Handy–Bessis bounds for the potential −2/r inside a hard wall at r = 1 (four dimensions, ℓ = 1)

A particle in four dimensions has H = p² + V(r) inside a hard wall at r = 1, with V = −2/r and ħ = 2m = 1. Its angular momentum is ℓ = 1. Bound the lowest level of this sector, E₀.

Bounds, including derived ones, are rounded outwards (lower ones down, upper ones up). Widths and widening factors come from the printed numbers.

The reduced radial function u obeys −u″ + Uu = Eu, with U = 3.75r⁻² − 2r⁻¹, and vanishes at the origin like r^(5/2). The lowest state has no node, so μₜ = ∫rᵗ Gu dr, with G = r^(5/2), are the moments of a positive measure. For a test function Gh, (H − E)Gh = GR with
  R = −h″ − 5r⁻¹h′ + (−2r⁻¹ − E)h.
At E = E₀, ∫GRu dr = −σh(1), where σ = r^(5/2) |u′| at r = 1. Taking h = rᵗ gives
  −Eμₜ − 2μₜ₋₁ − t(t + 4)μₜ₋₂ + σ = 0
With μ₀ = 1, in terms of E and μ₁,
  σ = (−4 + 5E − 2Eμ₁)/3
  μ₋₁ = (−2 + E − Eμ₁)/3

Their Hankel matrix must be positive, also when weighted by r⁻¹ − 1. Where that fails, some h has R > 0 and is not negative at a wall, which the integral above forbids at E₀. At E = 22.5,
  h = −r⁴ + 3.6r³ − 3.3r² − 0.803r + 1.5031
  h′ = −4r³ + 10.8r² − 6.6r − 0.803
  h″ = −12r² + 21.6r − 6.6
  R = 22.5r⁴ − 79r³ + 99.05r² − 50.9325r + 7.38625 + 1.0088r⁻¹
R is positive for 0 < r < 1, with minimum 0.0017 at r ≈ 0.648. As h > 0 too, the local energy E + R/h exceeds E, and E₀ > 22.5 (Barta).
At E = 23,
  h = r⁴ − 3.6r³ + 3.75r² − 0.283r − 0.8669
  h′ = 4r³ − 10.8r² + 7.5r − 0.283
  h″ = 12r² − 21.6r + 7.5
  R = −23r⁴ + 80.8r³ − 111.05r² + 74.609r − 24.4953 + 3.1488r⁻¹
R is positive for 0 < r < 1, with minimum 0.0041 at r ≈ 0.771. Here h(1) = 0.0001, and h changes sign just inside the wall. Kept only where h < 0, so that hR < 0, the test function is a trial state of energy below E, so E₀ < 23.
The table has the best bounds found as more moments are used, each with an exactly checked h. Diagonalization guides the search for E. The interval's width is relative to the first excitation energy in this sector, E₁ − E₀ ≈ 43.6.

moments up to | matrix size | E₀ | width | seconds
r² | 2 | ≥ 21.5 | — | 0.03
r⁴ | 3 | [22.59, 22.97] | 0.0087 | 0.05
r⁶ | 4 | [22.9036, 22.9097] | 1.4×10⁻⁴ | 0.05
r⁸ | 5 | [22.904716, 22.904779] | 1.4×10⁻⁶ | 0.07
r¹⁰ | 6 | [22.9047649, 22.9047654] | 1.1×10⁻⁸ | 0.07

With moments up to r⁴: leaving out the matrix weighted by r⁻¹ − 1 widens the interval to [22.58, 26.4], by a factor of 10.

Let E* be the lowest level for ℓ = 2. With test functions r^(7/2) h,
  R = −h″ − 7r⁻¹h′ + (−2r⁻¹ − E)h
  −Eμₜ − 2μₜ₋₁ − t(t + 6)μₜ₋₂ + σ = 0
  σ = −0.8 + 1.4E − 0.4Eμ₁
  μ₋₁ = −0.4 + 0.2E − 0.2Eμ₁
At E = 37.2,
  h = −r⁴ + 3.2r³ − 2.7r² − 0.46r + 0.9601
  h′ = −4r³ + 9.6r² − 5.4r − 0.46
  h″ = −12r² + 19.2r − 5.4
  R = 37.2r⁴ − 117.04r³ + 134.04r² − 63.888r + 8.40428 + 1.2998r⁻¹
R is positive for 0 < r < 1, with minimum 0.0023 at r ≈ 0.944. Also h > 0, so E* > 37.2.
At E = 37.8,
  h = r⁴ − 3.3r³ + 3.2r² − 0.302r − 0.59798
  h′ = 4r³ − 9.9r² + 6.4r − 0.302
  h″ = 12r² − 19.8r + 6.4
  R = −37.8r⁴ + 122.74r³ − 154.36r² + 94.1156r − 27.992356 + 3.30996r⁻¹
R is positive for 0 < r < 1, with minimum 8.1×10⁻⁴ at r ≈ 0.743. Here h(1) = 0.00002, and h changes sign just inside the wall, so E* < 37.8.
Moments up to r¹⁰ put E* in [37.5612287, 37.5612319], and E* − E₀ in [14.6564633, 14.6564670].